The saturation field of the extended Hubbard model on the trimerized chain

Spin-½ electrons move on an infinite one-dimensional lattice with sites A, B and C in each cell. Each cell's bonds, with the far end's cell offset in brackets, are of two types:
  α (in trimers): A–B, B–C, with t = 1, V = 1
  β (between trimers): C–A(1), with t = 0.7, V = 0.7
Each site has two bonds.

  H = Σ_bonds [−t T_ij + V q_i q_j] + Σ_sites (U/2) q_i²,

with T_ij = Σ_σ (c†_iσ c_jσ + h.c.) and q_i = n_i − 1. Here U = 4. There is n = 1 electron per site. A field adds −ω times the total Sᶻ. What is the least ω = ω_c at which the state with all spins up is a ground state?

Bounds are rounded outwards (lower ones down, upper ones up), and Lanczos's values of Δ up. Percentages come from the printed bounds.

A lower bound on ω_c. The polarized state cannot hop, and is an eigenstate of H with energy 0 per site. If one flipped spin changes H by Δ, a dilute gas of them wins for ω < −Δ. Apply −2 S⁻_A + 3 S⁻_B − 2 S⁻_C, summed over the cells R with phase exp(ikR) at k = π. Lanczos's recursion from this state has the diagonal elements 0, 3664/1205, ≈4.0339, ≈3.9908, ≈3.8192 and squared couplings 2892/425, ≈3.1150, ≈2.9454, ≈4.0412. Numbers marked ≈ are rounded from exact fractions, which the later steps use. Two vectors give Δ ≤ −1.4989, and further ones −1.6448, −1.6602 and −1.6627.
A larger basis has every configuration, up to translation, that H reaches in a few steps from a flip within one site. With 75 of them, the lowest Δ is about −1.496 at k = 0, −1.513 at π/6, −1.553 at π/3, −1.597 at π/2, −1.632 at 2π/3, −1.655 at 5π/6 and −1.663 at π. At k = π the proved bounds are:
steps | configurations | ω_c is at least
1 | 9 | 1.4997
2 | 15 | 1.6456
3 | 21 | 1.6610
4 | 27 | 1.6630
6 | 39 | 1.6633
Going on to 75 configurations adds nothing at this precision.
The flip can also fall apart. A hole at k = π changes H by at most 0.1932, and a distant down electron at k = 0 by at most 0.1932, which together prove nothing.

An upper bound. Spread the terms of one cell of H − ωSᶻ over equivalent places in a cluster operator h, or in several (I, II, …). The whole is then a positive sum of symmetric copies of these, so if all spins up is lowest in each, it is an exact ground state. The table has the least ω for which this was proved, with each type of term's total shared equally and with the shares optimized. In equal sharing, each of several clusters counts once for every symmetric copy that it has per cell. The equivalent sites are A ~ C. Sites are named by position, so B1 is site B of cell 1.
row | sites | bonds | equal weights | optimized | excess over 1.6633 | seconds
(a) | A0 B0; C0 A1 | 1α; 1β | 3.124 | 2.675 | 61% | <0.1
(b) | B0 C0 A1 | 1α 1β | 3.231 | 2.067 | 24% | <0.1
(c) | B0 C0 A1 B1 | 2α 1β | 2.014 | 2.014 | 21% | <0.1
(d) | A0 B0 C0 A1 B1 | 3α 1β | 2.140 | 1.705 | 2.5% | 0.3
(e) | A0 B0 C0 A1 B1 C1 | 4α 1β | 2.393 | 1.681 | 1.1% | 0.5
(f) | B0 C0 A1 B1 C1 A2 B2 | 4α 2β | 2.232 | 1.671 | 0.46% | 2

Row (a), with sites numbered from 1 as listed, has bonds α 12 in I and β 12 in II. At ω = 2.68, take
  h on I = −2 T_12 + 2.622 q_1² + 2 q_2² + 2 q_1 q_2 − 3.152 Sᶻ_1 − 2.68 Sᶻ_2.
  h on II = −0.7 T_12 + 1.378(q_1² + q_2²)/2 + 0.7 q_1 q_2 − 2.208(Sᶻ_1 + Sᶻ_2)/2.
All spins up has −2.916 and −1.104. With Sᶻ lower by ½, 1, 3/2, … the lowest levels exceed that by about 1.72, 0.005, 4.68, 5.83 on I; 0.54, 0.003, 1.65, 2.21 on II. So ω_c ≤ 2.68. The table's 2.675 has a separate certificate, not shown, with less rounded coefficients.

Row (b) has bonds α 12, β 23. At ω = 2.07, take
  h = −2 T_12 − 0.7 T_23 + 4.19 q_2² − 0.19 q_3² + 2 q_1² + 2 q_1 q_2 + 0.7 q_2 q_3 − 3.545 Sᶻ_2 − 0.595 Sᶻ_3 − 2.07 Sᶻ_1.
All spins up has −3.105. The levels exceed that by about 0.002, 0.003, 0.19, 0.68, 5.31, 6.21. So ω_c ≤ 2.07. The table's 2.067 has a separate certificate.

Row (c) has bonds α 12 34, β 23. At ω = 2.02, take
  h = −2(T_12 + T_34)/2 − 0.7 T_23 + 4(q_2² + q_3²)/2 + 2(q_1² + q_4²)/2 + 2(q_1 q_2 + q_3 q_4)/2 + 0.7 q_2 q_3 − 4.04(Sᶻ_2 + Sᶻ_3)/2 − 2.02(Sᶻ_1 + Sᶻ_4)/2.
All spins up has −3.03. The levels exceed that by about 0.83, 0.004, 0.85, 0.18, 2.29, 2.76, 5.45, 6.06. So ω_c ≤ 2.02. The table's 2.014 has a separate certificate.

Row (d) has bonds α 12 23 45, β 34. At ω = 1.71, take
  h = −0.902 T_12 − 0.53 T_23 − 0.568 T_45 − 0.7 T_34 + 0.116 q_1² + 2.605 q_3² + 1.279 q_4² + 2.054 q_2² − 0.054 q_5² − 0.57 q_1 q_2 + 3.058 q_2 q_3 − 0.488 q_4 q_5 + 0.7 q_3 q_4 − 1.068 Sᶻ_1 − 1.153 Sᶻ_3 − 1.199 Sᶻ_4 − 1.223 Sᶻ_2 − 0.487 Sᶻ_5.
All spins up has −2.565. The levels exceed that by about 0.001, 0.003, 0.03, 0.09, 0.64, 0.95, 2.14, 2.83, 4.33, 5.13. So ω_c ≤ 1.71. The table's 1.705 has a separate certificate.

Row (f) is best, and equal weights reach only 2.014. Result: 1.6633 ≤ ω_c ≤ 1.671. So no larger complex can lie more than 0.0077 per flip below the best of the trial states. The upper bound comes from row (f), by a separate certificate that is not shown.